Finite-size gap criteria for a 4-state chain with a matrix-product ground state

On an infinite chain with the states |0⟩, |1⟩, |2⟩, |3⟩, Ω has amplitudes ⋯A(s₁)A(s₂)⋯, where
A(0) = [[1,−1], [1,−1]]
A(1) = [[0,1], [2,−1]]
A(2) = [[1,0], [−1,0]]
A(3) = [[0,0], [0,1]]
In H = Σhᵢ, each h projects 2 adjacent sites on the kernel of their density matrix in Ω. Bound the bulk gap Δ.

All bounds are rounded outwards (lower ones down, upper ones up). The percentage width comes from the printed bounds, as does the percentage after “at least”, which is rounded down.

The entries of A(s₁)A(s₂) give the 2-site states that occur in Ω:
(1,1): −2|01⟩ + 2|02⟩ + |10⟩ + 2|11⟩ − |12⟩ + |20⟩ + |22⟩
(1,2): 2|01⟩ − |03⟩ − |10⟩ − |11⟩ + |13⟩ − |20⟩ + |21⟩
(2,1): −2|01⟩ + 2|02⟩ + |10⟩ − 2|11⟩ + 3|12⟩ − |20⟩ − |22⟩ + |30⟩ + 2|31⟩ − |32⟩
(2,2): 2|01⟩ − |03⟩ − |10⟩ + 3|11⟩ − |13⟩ + |20⟩ − |21⟩ − |30⟩ − |31⟩ + |33⟩
They span 4 of 16 dimensions. Products of length 1 span all 2×2 matrices and 2 sites have exactly 4 zero-energy states. So on any longer stretch those differ only by their end indices, and Ω is the infinite chain's only one. The range of h is the orthogonal complement, spanned by these vectors:
|00⟩
|23⟩
|13⟩ − |21⟩; |13⟩ + |20⟩ − |22⟩; |30⟩ − |31⟩ − |32⟩; |30⟩ + |32⟩ + |33⟩; |10⟩ − |20⟩ − |31⟩ + |33⟩; |12⟩ + |22⟩ − |31⟩ − |33⟩; |01⟩ + |10⟩ + |20⟩ + |31⟩ − |33⟩; |03⟩ − |10⟩ + |22⟩ + |31⟩ + |33⟩; |03⟩ + |11⟩ + |13⟩ − |20⟩ − |22⟩; |02⟩ − |11⟩ − |21⟩ − |30⟩ − |31⟩ + |32⟩

H² is H plus anticommutators, and only those of overlapping terms can be negative. Projectors obey {h₁,h₂} ≥ −c(h₁ + h₂), where c² is the largest eigenvalue x < 1 of h₁h₂. Its distinct blocks with such an x above 0:
On the 63 states connected to |001⟩ h₁ and h₂ have ranks 47 and 47; x = 0.136
So c ≤ 0.369: H² ≥ (1 − 2c)H gives Δ ≥ 0.262.

Finite-size criteria. Let εₘ be the least nonzero level of m consecutive terms. Here ε₄ ≥ 0.4721, so for weights wⱼ the translates of (Σwⱼhⱼ)² sum to at least ε₄(Σwⱼ)²H/4, by Cauchy–Schwarz. That sum counts the products of terms n apart with weight qₙ = Σwⱼwⱼ₊ₙ. Compared with q₁H², it lacks only products of commuting terms, which are ≥ 0, and h² = h bounds its excess.
Knabe's flat weights: w = (1, 1, 1, 1), q = (4, 3, 2, 1), so 3H² + H ≥ (4²/4)·0.4721H, and Δ ≥ 0.296.
Gosset and Mozgunov's j(m + 1 − j): w = (2, 3, 3, 2), q = (26, 21, 12, 4), so 21H² + 5H ≥ (10²/4)·0.4721H, and Δ ≥ 0.323.

The transfer map E(X) = ΣA(s)XA(s)ᵀ is [[2,−1,−1,2], [0,−1,1,0], [0,1,−1,0], [6,−3,−3,3]] on X₁₁,X₁₂,X₂₁,X₂₂. From (x + 2)(x + 1)x(x − 6) = 0 its top eigenvalue is λ = 6, with left eigenvector L = [[6,−3], [−3,4]] and right R = diag(1, 2). The next in modulus is −2, so the correlation length is 0.910.

One site has density matrix [[6,−1,1,−1], [−1,24,−7,−7], [1,−7,8,0], [−1,−7,0,4]]/42. A single mode Σₓe^(ikx)(Oₓ − ⟨O⟩)Ω is orthogonal to Ω, so Δ is at most its energy f/S, where f and S are the Fourier sums over all x of ⟨O₀†HOₓ⟩ and of the connected Cₓ = ⟨O₀†Oₓ⟩. Cₓ and S come from unrounded values. The 9 best distinct bounds from the |s⟩⟨t|, with k the best multiple of π/2 or π/3 for each O:
O | ⟨O⟩ | C₀, C₁, C₂ | f | k | S | Δ ≤
|0⟩⟨0| | 1/7 | 6/49, −1/49, −1/1764 | 175/1166 − 0.0449 cos k | 2π/3 | 187/1302 | 1.21
|0⟩⟨1| | −1/42 | 0.571, −85/1764, 67/5292 | 0.686 + 0.115 cos k | π | 59/84 | 0.813
|0⟩⟨3| | −1/42 | 167/1764, 1/294, −13/10584 | 0.1313 + (187/6678) cos k | π | 71/840 | 1.23
|1⟩⟨0| | −1/42 | 251/1764, −85/1764, 67/5292 | 0.1541 − 0.04170 cos k | π | 23/84 | 0.716
|1⟩⟨2| | −1/6 | 41/252, −1/36, 2/189 | 0.1764 − (29/7632) cos k | π | 1/4 | 0.721
|1⟩⟨3| | −1/6 | 17/252, 0, 1/189 | 0.08105 + 0.01289 cos k | π | 1/12 | 0.818
|2⟩⟨1| | −1/6 | 137/252, −1/36, 2/189 | 0.672 + 0.0964 cos k | π | 53/84 | 0.913
|2⟩⟨2| | 4/21 | 68/441, −2/441, −2/441 | 0.1877 + 0.006296 cos k | 2π/3 | 46/279 | 1.12
|2⟩⟨3| | 0 | 2/21, 0, 0 | 241/1848 + 0.0153 cos k | π | 2/21 | 1.21
Optimizing a plane wave of one tensor B that replaces the A's on 1, 2, 3, 4 sites (12, 48, 192, 768 parameters, 3 s) gives Δ ≤ 0.3676, 0.36630, 0.36630, 0.36630 at k = π.

The lower bounds from each length follow. A semidefinite program also finds a γ for which H² − γH splits into positive m-term pieces and positive distant products, so Δ ≥ γ.
m | largest matrix | εₘ ≥ | Knabe | Gosset–Mozgunov | unknowns in the program | γ | seconds
2 | 63 | 0.6316 | 0.2632 | 0.2632 | 57 | 0.346 | 0.06
3 | 255 | 0.5275 | 0.291 | 0.315 | 1771 | 0.36579 | 4
4 | 1023 | 0.4721 | 0.296 | 0.323 | – | not run | 0.9

So 0.36579 ≤ Δ ≤ 0.36630, a width of 0.14% of the upper bound. The level ε₄ exceeds Δ by at least 28%.

Multiplying A(2) by t and rebuilding h gives these brackets, from γ on 3 terms and B on 3 sites:
t | correlation length | Δ
1/3 | 1.11 | 0.248 to 0.250
1/2 | 1.07 | 0.282 to 0.283
1 | 0.910 | 0.365 to 0.367
2 | 0.656 | 0.518 to 0.520
3 | 0.510 | 0.600 to 0.604